A one-dimensional cluster A₂B with contact forces

The real line holds two bosons A of mass 5 and one particle B of mass 4. H = Σpᵢ²/2mᵢ + Σgᵢⱼδ(xᵢ − xⱼ) over three pairs (ħ = 1), where g(AA) = 1 and g(AB) = −3. Is A₂B stable, and where is the bottom E of its spectrum?

Decimal bounds, including those on the margin of stability, are rounded outwards (lower ones down, upper ones up). Percentages come from the printed bounds.

A pair of reduced mass μ has the cusp exp(−κ|x|), with κ = −μg: κ(AA) = −1 × 5/2 = −5/2 and κ(AB) = 3 × 20/9 = 20/3. So AB is bound at −½ × 20/3 × 3 = −10.

Hall–Post: the internal kinetic energy is the sum of the pairs' relative ones with weights (mᵢ + mⱼ)/14, and each weight divides that pair's energy. Dropping the AA repulsion leaves E ≥ −2 × 10/(9/14) = −280/9 ≥ −31.1112.

Barta: E is at least the least Hψ/ψ of any positive ψ. The product ψ of the three cusps cancels every δ, and decays in each gap at the rate a = Σκ of the pairs spanning it. With vᵢ = −∂ᵢ ln ψ/mᵢ, the two orderings up to reflection have
ordering | a | v | Hψ/ψ = −Σ½mv² | probability
AAB | 25/6, 40/3 | −5/6, −11/6, 10/3 | −125/72 − 605/72 − 200/9 = −1165/36 | 5/13
ABA | 25/6, 25/6 | −5/6, 0, 5/6 | −125/72 − 125/72 = −125/36 | 8/13
The least value, in AAB, proves E ≥ −1165/36 ≥ −32.3612. The probabilities go as 1/Πa, halved for ABA with no separate mirror image, and averaging gives E ≤ −175/12 ≤ −14.5833.

The v need not be a gradient. Squaring ∂ᵢ + mᵢvᵢ proves E ≥ −max Σ½mv² whenever the separation speeds of two neighbours, before and after their exchange, add up to at least −2g: −2 for AA and 6 for AB. The optimum rounds to this, with v reversed and negated in mirror images.
ordering | v | Σ½mv²
AAB | −0.51, −1.51, 2.53 | 19.1523
ABA | −1.96, 0, 1.96 | 19.208
In AAB, for instance, AA has 2 × (−1) = −2 and AB has 4.04 + 1.96 = 6 with ABA. Hence E ≥ −19.208.

For an upper bound, let the rate in a gap depend freely on the two groups that it separates: a = 6.5 for A–AB and 11.9 for B–A₂.
ordering | probability | v | Σ½mv² | contacts Σga
AAB | 0.5221 | −1.3, −1.08, 2.975 | 24.84 | 6.5 − 35.7 = −29.2
ABA | 0.4779 | −1.3, 0, 1.3 | 8.450 | −19.5 − 19.5 = −39
The unrounded entries give E ≤ −16.8753, and sums of 3, 8 and 24 such functions, with identical particles told apart and then symmetrized, give −17.3774, −17.5037 and −17.5162 (0.48 s).

Against E ≤ −17.5162, relative gaps are 78% for Hall–Post, 85% for Barta and 9.4% for the unrounded v, whose bound is −19.1713 (4 ms). Dropping the AA repulsion lowers that to −21.841. Uncertified, the optimum's multipliers (and the trial state) give probability 0.659 (0.563) to AAB and 0.341 (0.437) to ABA, while ⟨δ⟩ is 1.69 (2.98) for AA and 6.67 (6.34) for AB.

Thresholds are −10 for A + AB and 0 for B + A₂. So A₂B is stable, by at least 7.5162 and at most 9.1713, against A + AB.